Two equal rooms joined by two doors

The hard box 0 < x < 24, 0 < y < 10 has a thin hard wall at x = 12, open for 1 < y < 3 and 4 < y < 7. Bound the lowest levels of the continuum −∇².

Bounds, including those on the lowest level's shift, are rounded outwards (lower ones down, upper ones up). Gaps and the shift come from the printed numbers.

Without the wall, the first levels are 169π²/14400 = 0.1158 and 61π²/3600 = 0.167235. With the doors shut, the first is 61π²/3600 = 0.167235. At energy E, the mode sin qy with q = mπ/10 has κ = √(q² − E), and with unit value at the wall and zero at both ends, its slope drops there by D = 2κ coth 12κ.

Weinstein's method lowers the levels by relaxing ψ = 0 on the wall to the single condition ∫gψ dy = 0. Take g = 1 on (0, 0.75), 4 on (0.75, 1), 8 on (3, 3.25), 5 on (3.25, 3.75), 12 on (3.75, 4), 12 on (7, 7.25) and 2 on (7.25, 10), so that G = ∫g sin qy dy = [1 + 3 cos(3q/4) − 4 cos(q) + 8 cos(3q) − 3 cos(13q/4) + 7 cos(15q/4) − 12 cos(4q) + 12 cos(7q) − 10 cos(29q/4) − 2 cos(10q)]/q. At E = 0.155:

m | κ | D | G | G²/D ≤
1 | 0.237285i | −1.5664 | 11.6479 | −86.61
2 | 0.4897 | 0.9794 | −0.093 | 0.01
3 | 0.8563 | 1.713 | 4.711 | 12.96
4 | 1.19337 | 2.3867 | −7.2315 | 21.92
5 | 1.52066 | 3.0413 | −4.0487 | 5.39
6 | 1.8434 | 3.687 | 5.636 | 8.62
7 | 2.1636 | 4.327 | 7.329 | 12.42
8 | 2.482 | 4.964 | 1.207 | 0.30
9 | 2.800 | 5.600 | 1.734 | 0.54
10 | 3.117 | 6.234 | −5.405 | 4.69

The later terms add at most 13.75, for a total of at most −6.01. A negative total means that the constraint removes the one level below E, so λ₁ ≥ 0.155. From above, let ψ solve −∇²ψ = Eψ in each room. Across the doors it is piecewise linear, with 0 at the ends and 2 at 1.5, 2 at 2, 3 at 2.5, 5 at 4.5, 6 at 5.5 and 4 at 6.5. Its transform is F = [−4 sin(q) + 4 sin(3q/2) − 2 sin(2q) + 8 sin(5q/2) − 6 sin(3q) − 10 sin(4q) + 9 sin(9q/2) + 3 sin(11q/2) + 6 sin(13q/2) − 8 sin(7q)]/q². At E = 0.158:

m | κ | D | F | F²D ≤
1 | 0.24352i | −2.185 | 14.415 | −454.0
2 | 0.4866 | 0.9732 | 0.018 | 0.1
3 | 0.8546 | 1.709 | −6.315 | 68.2
4 | 1.192 | 2.384 | 5.914 | 83.4
5 | 1.5197 | 3.039 | 4.626 | 65.1
6 | 1.8426 | 3.685 | −4.807 | 85.2
7 | 2.163 | 4.326 | −3.586 | 55.7
8 | 2.4816 | 4.963 | −0.673 | 2.3
9 | 2.7994 | 5.599 | −0.079 | 0.1
10 | 3.1163 | 6.233 | 1.621 | 16.4

The later terms add at most 68.3, for a total of at most −9.2. This has the sign of ∫|∇ψ|² − Eψ², so λ₁ ≤ 0.158. With several functions of each kind the sums become matrices, whose negative eigenvalues count the levels. The first row below starts afresh, with a constant g on each piece of wall and a single hat function in each door, and later rows subdivide these, most finely near the wall's tips. Levels that the first row already fixes to within 0.05% are left out.

functions g, ψ | λ₁ | λ₃ | λ₅ | λ₁'s gap/shift | time
3, 2 | 0.1530 to 0.1599 | 0.318 to 0.343 | 0.4546 to 0.4601 | 65% | 0.1 s
11, 10 | 0.1561 to 0.1573 | 0.3293 to 0.3332 | 0.4572 to 0.4582 | 11% | 0.2 s
22, 20 | 0.15650 to 0.15679 | 0.3306 to 0.3317 | 0.4576 to 0.4579 | 2.7% | 0.2 s
47, 42 | 0.156624 to 0.156649 | 0.3311 to 0.3312 | 0.4576 to 0.4578 | 0.24% | 0.5 s

The shift of λ₁ from the shut room is 0.01058 to 0.01062, and the table divides by the first. This shift is also the splitting from the lowest odd state, since that ignores the doors.